Stretching zero-point energy of silylamine

Consider the 6 bonds of silylamine (SMILES N[SiH3]), leaving out all other motion: 1 is N–Si (1.737 Å, a = 1.61 Å⁻¹); 2 and 3 are Si–H (1.492 Å, a = 1.47 Å⁻¹); 4 is Si–H (1.502 Å, a = 1.49 Å⁻¹); 5 and 6 are N–H (1.016 Å, a = 2.13 Å⁻¹). With Δrᵢ a bond's extension and aᵢ its Morse parameter, let xᵢ = aᵢΔrᵢ ∈ ℝ, pᵢ = −i∂/∂xᵢ and yᵢ = 1 − exp(−xᵢ). Wilson's kinetic matrix and B3LYP/def2-SVP force constants, rounded and without couplings under 0.4%, give symmetric matrices g and f. In cm⁻¹, H = p·gp + y·fy, with

p·gp = 4.68p₁² + 37.4(p₂² + p₃²) + 38.5p₄² + 81.3(p₅² + p₆²) − 0.88(p₁p₂ + p₁p₃) − 1.3p₁p₄ − 4(p₁p₅ + p₁p₆) − 0.9p₂p₃ − 0.77(p₂p₄ + p₃p₄) − 3.8p₅p₆,
y·fy = 42800y₁² + 33200(y₂² + y₃²) + 30500y₄² + 40300(y₅² + y₆²) + 1600(y₁y₂ + y₁y₃) + 1900y₁y₄ + 670y₂y₃ + 1000(y₂y₄ + y₃y₄).

Bound its lowest eigenvalue E. All claims are about this model, not about experiment.

Bounds, including any figure marked "at least", are rounded outwards (lower ones down, upper ones up); within lower bounds, ε and d·η/2 are rounded up, and the bonds' energies down. The percentages below come from the printed numbers.

Uncoupled, each bond would be a Morse oscillator with energy √(gᵢᵢfᵢᵢ) − gᵢᵢ/4, in all 446.383 + 2·1104.957 + 1074.003 + 2·1789.755 = 7309.810. Since |2gᵢⱼpᵢpⱼ| ≤ ε(gᵢᵢpᵢ² + gⱼⱼpⱼ²) for ε = |gᵢⱼ|/√(gᵢᵢgⱼⱼ), and likewise for f, paying for the cross terms leaves the shares (0.677, 0.942, 0.942, 0.929, 0.873, 0.873) of the gᵢᵢ and (0.929, 0.951, 0.951, 0.941, 1, 1) of the fᵢᵢ. So E ≥ 354.14 + 2·1045.87 + 1004.22 + 2·1673.49 = 6797.08, and with one quantum in bond 1 the next level is at least 7500.61.

Completing a square with any vector field F(x) gives p·gp ≥ div F − F·g⁻¹F. Take F = N(y − η) for a matrix N with diagonal d, so that div F = Σdᵢ(1 − yᵢ), and put η = f⁻¹d/2. What remains is a quadratic form, and

E ≥ tr N − d·η/2 whenever f − Nᵀg⁻¹N ⪰ 0.

For N = diag(337.7, 1107.4, 1107.4, 1076, 1732, 1732) that matrix has the pivots 17800, 361, 330, 227, 2120, 7.79, and E ≥ 7092.5 − 64.80. The choice N = √(gf) makes the matrix vanish. Its trace is half the sum of the harmonic frequencies 882.6, 2165.2, 2226.1, 2230.6, 3580.2, 3662.2, which before their rounding is at least 7373.476. It has d = (443.13, 1114.01, 1114.01, 1083.18, 1809.57, 1809.57) and η = (0.00419, 0.0163, 0.0163, 0.0171, 0.0225, 0.0225), whose unrounded values give d·η/2 ≤ 68.922.

From above, take the product of exp(−bᵢ(1 − mᵢ)xᵢ + bᵢyᵢ), with b = (95.63, 29.79, 29.79, 28.15, 22.26, 22.26) and means ⟨y⟩ = m = (0.00424, 0.0163, 0.0163, 0.0171, 0.0225, 0.0225). Its energy is 3620.45 (kinetic) + 3621.30 (variances) + 69.23 (m·fm). Ritz's method multiplies it by polynomials in y. Each distance below is to the best opposite bound, 7304.57597 or 7304.57650, relative to the anharmonic correction 68.922.

method | bound | distance | time
N diagonal | ≥ 7027.70 | 402% | 30 ms
N on bonds that meet (24 entries) | ≥ 7303.84 | 1.1% | 30 ms
N full (36 entries) | ≥ 7304.554 | 0.033% | 10 ms
degree 0 (1 function) | ≤ 7311.0 | 9.3% | 40 ms
degree 2 (28 functions) | ≤ 7304.70 | 0.18% | 50 ms
degree 4 (210 functions) | ≤ 7304.5774 | 0.0021% | 70 ms
degree 6 (924 functions) | ≤ 7304.57650 | 0.00077% | 90 ms

Temple's inequality, with the variance 0.1015 at degree 6 and the next level's bound 7500.61, gives E ≥ 7304.57597. That beats the full N. So 7304.57597 ≤ E ≤ 7304.57650 for silylamine, and the uncoupled value is too high by at least 5.2.

Forcing some entries of N to zero, and maximizing its trace again, shows what the 5 kinds of pair with the largest |NᵢⱼNⱼᵢ| are worth; the loss is the fall in the lower bound. Couplings are relative to the geometric mean of the diagonal, and the correlation of the y's is the Ritz state's.

pairs | bonds | in g | in f | correlation | loss
(1,5) (1,6) | N–Si, N–H | −0.103 | 0 | −0.042 | 130
(5,6) | N–H, N–H | −0.023 | 0 | −0.012 | 42
(1,4) | N–Si, Si–H | −0.048 | 0.026 | −0.034 | 15
(1,2) (1,3) | N–Si, Si–H | −0.033 | 0.021 | −0.024 | 12
(2,4) (3,4) | Si–H, Si–H | −0.010 | 0.016 | −0.013 | 6.5

For other masses, recalculate the full N, and the Ritz value at degree 6 with b and m adapted to the new g. A deuteron on bond 2 makes g₂₂ = 19.34 and 6995.658 ≤ E ≤ 6995.681. A deuteron on bond 4 makes g₄₄ = 19.95 and 7004.993 ≤ E ≤ 7005.016. A deuteron on bond 5 makes g₅₅ = 43.39 and 6824.671 ≤ E ≤ 6824.698. In this model deuterium therefore prefers bond 5 (N–H), by at least 170 cm⁻¹.

Gaps and ratios use the printed bounds unless stated. Intermediate decimals and uncertified values are each rounded from full precision. The final lower bound is from Temple's inequality.